A moment bootstrap for the periodic Anderson model on the honeycomb lattice at n = 15/8

Spin-½ electrons move on an infinite two-dimensional lattice with sites A and B in each cell. Each site i also has a second orbital, labelled i′. Each cell's bonds, with the far end's cell offset in brackets, are A–B, B–A(1,0), B–A(0,1). Each site has three bonds.

  H = −Σ_bonds t T_ij + Σ_sites [U₂ d_i′ + ε′ n_i′ − v T_ii′],

with T_ij = Σ_σ (c†_iσ c_jσ + h.c.), n_i = n_i↑ + n_i↓ and d_i = n_i↑ n_i↓. Here t = 1, U₂ = 2, ε′ = −0.5 and v = 0.5. There are n = 15/8 electrons per site, or 15/4 per cell, and e is the ground-state energy per site. Which families of operators raise the lower bound on e most?

Bounds on e are rounded outwards (lower ones down, upper ones up). Gaps and percentages come from the rounded bounds.

For any operators O_a, the matrix ⟨O_a† O_b⟩ is positive semidefinite. The expectation values (moments) of a ground state averaged over the symmetries of H obey this. So the least energy of all symmetric moments that do, and that have the given density, is a lower bound, which a sum of squares certifies. Sites are named by position, so B10 is site B of cell (1,0). The equations of motion
  [c↑(A11), H] = −[c↑(B01) + c↑(B10) + c↑(B11)] − 0.5 c↑(A11′),
  [c↑(A00′), H] = −0.5 [c↑(A00) + c↑(A00′)] + 2 n↓(A00′) c↑(A00′)
suggest which O to try.

Positive density matrices on single bonds, kept throughout, give e ≥ −3.5195. At that optimum the amplitudes g = ⟨c†_i↑ c_j↑⟩ around the unprimed orbital of a site, with j = i′ included, have Σg² = 3 × 0.4877² + 0.0852² ≈ 0.721, above Pauli's limit ⟨n↑⟩(1 − ⟨n↑⟩) = 0.499 × 0.501 ≈ 0.250. Operators are taken from windows: those of radius 0 and 1, counted in bonds, around the sites A00 B00 hold 2 and 6 sites. Taking as O every c_i and c†_i in the largest window gives −2.4096. That optimum has Σg² = 3 × 0.2597² + 0.2018² ≈ 0.243. The orbital is empty, spin up, spin down or doubly occupied with probabilities 0.178, 0.3395, 0.3395 and 0.143, for which Cauchy–Schwarz allows 0.3395(√0.178 + √0.143)² ≈ 0.217, so no state has these moments. Adding all on-site c†cc gives −2.3296.

Upper bounds come from trial states. Uncorrelated sites, filled at random so as to minimize just the on-site terms, have energy about −1.1176. A Hartree–Fock state in a tripled cell (local spins up to 0.45 per orbital, a net spin of 0.12 per site, orbital occupations that differ by up to 0.08 on equivalent sites) gives e ≤ −2.1733. Separate strips holding 5/6 of the bonds, in matrix-product states of bond dimension 50, give e ≤ −2.0242. A gap is the distance from a lower bound to −2.1733, relative to the energy −1.1176 + 2.1733 = 1.0557 gained over the uncorrelated sites.

Each round now tries every remaining family and keeps the best. One-site operators fill the window of radius 1, and the others that of radius 0, which has 1 bond. Here a pair i, j is a bond; ñ_i = n_i − 1; b_iσ = (2n_i,−σ − 1)c_iσ; S is the spin. Adjoints and all spin components are included, and an index may be primed. A ground state also has ⟨[H, O]⟩ = 0, which is tried for number-conserving O of low degree whose equation needs no new moments. Each entry is the rise of the rounded lower bound, in percent of the distance 0.1563 from −2.3296 to the upper bound, and 0 stands for anything under 0.05.
family | new moments at first | round 1 | round 2 | round 3 | round 4
{n_i, n_i², S_i S_i′, c†_i c_i′, S_i, c†_i c_j} | 144 | 0 | 0 | 0 | 0
{c_i c_i, c_i c_j} | 37 | 0 | 0 | 0 | 0
ñ_i c_j | 78 | 0.1 | 0.1 | 0.1 | 0.1
S_i c_j | 94 | 1.2 | 0.6 | kept | kept
c†_i c_j c_j | 78 | 0.1 | 0 | 0 | 0
S_i S_j | 0 | 0 | 0 | 0 | 0
ñ_i ñ_j | 0 | 0 | 0 | 0 | 0
{c†_i b_j, b†_i b_j} | 0 | 0 | 0 | 0 | 0
S_i b_j | 94 | 2.3 | kept | kept | kept
ñ_i b_j | 78 | 0.1 | 0.1 | 0.1 | 0.1
⟨[H, O]⟩ = 0 | 0 | 0.7 | 0.5 | 0.6 | kept

In the ladder each row adds to those above it. The last columns are some uncertified means at one optimum. Sums and limits use their unrounded values.
added | moments | largest matrix | seconds for this solve alone | lower bound | gap | d_i′ | n_i′ | T_ii′ | T_ij | Σg² | its Cauchy–Schwarz limit
bonds only | 512 | 36 | 0.7 | −3.5195 | 128% | 0.008 | 0.876 | 0.341 | 1.951 | 0.721 | 0.250
c_i | 521 | 36 | 1 | −2.4096 | 22% | 0.004 | 0.910 | 0.807 | 1.039 | 0.243 | 0.217
on-site c†cc | 686 | 60 | 2 | −2.3296 | 15% | 0.015 | 0.886 | 0.637 | 1.066 | 0.238 | 0.250
S_i b_j | 780 | 68 | 2 | −2.3260 | 14% | 0.014 | 0.887 | 0.617 | 1.069 | 0.238 | 0.250
S_i c_j | 866 | 76 | 3 | −2.3250 | 14% | 0.015 | 0.887 | 0.612 | 1.070 | 0.238 | 0.250
⟨[H, O]⟩ = 0 | 866 | 76 | 3 | −2.3241 | 14% | 0.015 | 0.889 | 0.628 | 1.064 | 0.237 | 0.250
ñ_i b_j | 944 | 84 | 3 | −2.3239 | 14% | 0.015 | 0.889 | 0.626 | 1.064 | 0.237 | 0.250
all the others at once | 1403 | 100 | 6 | −2.3238 | 14% | 0.015 | 0.889 | 0.626 | 1.064 | 0.237 | 0.250
A spin with three neighbours has Σ_j S_i·S_j ≥ −1.25. In the row 'bonds only', the unprimed orbital of a site holds a spin with probability 0.500, which allows −0.625, yet the sum is −1.071. The later rows respect this to 0.01 on that orbital.

From the bound −2.3239 after round 4, leaving out c_i costs 0.6581; on-site c†cc costs 0.0473; S_i b_j costs 0.0024; S_i c_j costs 0.0011; ⟨[H, O]⟩ = 0 costs 0.0009; ñ_i b_j costs 0.0002.

The gap 0.1505 of the best bound splits among the terms of H by the difference of their uncertified means:
term | coefficient per site | mean in the bound | in the best trial state | part of the gap
d_i′ | 2 | 0.015 | 0.018 | 0.006
n_i′ | −0.5 | 0.889 | 0.900 | −0.006
T_ii′ | −0.5 | 0.626 | 0.571 | 0.028
T_ij | −1.5 | 1.064 | 0.982 | 0.123

Result: −2.3238 ≤ e ≤ −2.1733, a gap of 14%.